Magnetization steps of spins 1/2 on a tube of 4 stacked triangles

All 12 sites have spin s = 1/2. H = Σ J Sᵢ·Sⱼ over 21 bonds:
J = 1 on 1–2, 1–3, 1–4, 2–3, 2–5, 3–6, 4–5, 4–6, 4–7, 5–6, 5–8, 6–9, 7–8, 7–9, 7–10, 8–9, 8–11, 9–12, 10–11, 10–12, 11–12
Bound the lowest energy E(S) of each total spin. With M the total Sᶻ, which M are provably the ground state's in H − hM?

Bounds on E(S) are rounded outwards (lower ones down, upper ones up), and the largest ε is rounded up. Gaps, steps and percentages come from the printed numbers.

The polarized state has E(6) = 21×0.25 = 5.25. A magnon Σ uᵢS⁻ᵢ lowers this by ε if εuᵢ = Σⱼ J sⱼ(uᵢ − uⱼ). Here Σⱼ J sⱼ is 1.5 on {1,2,3,10,11,12} and 2 on {4…9}, which leads to ε(ε − 1)(ε − 3/2)²(ε − 5/2)²(ε² − 2ε + 1/2)(ε² − 5ε + 23/4)² = 0. The largest ε is the top root of ε² − 5ε + 23/4, just under 3.2072 (2-fold). Magnons are bosons whose hard cores and SᶻSᶻ repulsion (J > 0) only raise the energy, so E(6 − k) ≥ 5.25 − 3.2072k, and ε is the saturation field.

For S = 3, split H − 2.5M into solvable pieces, whose minima add up to a lower bound. S(A) sums the spins on the sites A, and a ⊗ b → c gives the sizes of two spins and of their sum. M′ is a piece's own M:
  S₁·S₄ − M′ is least at 1/2 ⊗ 1/2 → 0: −0.75 − 1×0 = −0.75; likewise S₂·S₅, S₃·S₆, S₇·S₁₀, S₈·S₁₁ and S₉·S₁₂
  S₄·S₇ − M′ is least at 1/2 ⊗ 1/2 → 0: −0.75 − 1×0 = −0.75; likewise S₅·S₈ and S₆·S₉
  0.5 S(1,2,3)² − 1.5M′ is least at spin 1/2: 0.5×0.75 − 1.5×(1/2) = −0.375; likewise S(10,11,12)²
  0.5 S(4,5,6)² − 0.5M′ is least at spin 1/2: 0.5×0.75 − 0.5×(1/2) = 0.125; likewise S(7,8,9)²
The pieces' fields total 1.5 + 1 = 2.5 on 1, 2, 3, 10, 11, 12; 2×1 + 0.5 = 2.5 on 4…9. Subtract the squares' s(s+1) terms, 4.5. The sum is −6×0.75 − 3×0.75 − 2×0.375 + 2×0.125 − 4.5 = −11.75, so at M = S, E(S) ≥ −11.75 + 2.5S.

A moment bound minimizes ⟨H⟩ requiring only ⟨O†O⟩ ≥ 0 for spin polynomials O of a given degree (at degree 3, scalars and vectors on connected sites), and that S² acts as S(S+1) in the moments used. From degree 2 it also uses two facts about a sector's lowest state: ⟨[H, Sᵢ·Sⱼ×Sₖ]⟩ = 0, and ⟨[O, [H, O]]⟩ ≥ 0 for O = Σ c Sᵢ·Sⱼ. At S = 3 the sizes are 10 (<0.1 s), 160 (0.2 s) and 631 (0.8 s) moments. Certified bounds on E(S), with the pieces retuned for each S:
S | multiplets | magnons ≥ | pieces ≥ | degree 1 ≥ | degree 2 ≥ | degree 3 ≥ | trial ≤
5 | 11 | 2.042 | 1.750 | −4.012 | 2.013 | 2.042 | 2.043
4 | 54 | −1.165 | −1.750 | −6.437 | −0.868 | −0.715 | −0.630
3 | 154 | −4.372 | −4.250 | −8.368 | −3.192 | −3.019 | −2.922
2 | 275 | −7.579 | −6.750 | −9.811 | −4.944 | −4.780 | −4.613
1 | 297 | −10.786 | −7.750 | −10.771 | −6.051 | −5.878 | −5.740
0 | 132 | −13.994 | −8.250 | −11.251 | −6.506 | −6.447 | −6.442

Relative to the spectrum's width, about 5.25 + 6.442 = 11.692, the worst gaps to the trial energies are 65% for magnons (at S = 0), 18% for pieces (at S = 2), 52% for degree 1 (at S = 5), 2.8% for degree 2 (at S = 2) and 1.4% for degree 3 (at S = 2).

M = S is lowest wherever its trial energy − hS is below the lower bound − hS′ of every other spin S′. That proves these steps below saturation:
  M = 0 between h = 0 and −5.878 + 6.442 = 0.564
  M = 1 between h = −5.74 + 6.447 = 0.707 and −4.78 + 5.74 = 0.96
  M = 2 between h = −4.613 + 5.878 = 1.265 and −3.019 + 4.613 = 1.594
  M = 3 between h = −2.922 + 4.78 = 1.858 and −0.715 + 2.922 = 2.207
  M = 4 between h = −0.63 + 3.019 = 2.389 and 2.042 + 0.63 = 2.672
  M = 5 between h = 2.043 + 0.715 = 2.758 and 5.25 − 2.043 = 3.207
The widest of these, at M = 0, spans 18% of the saturation field.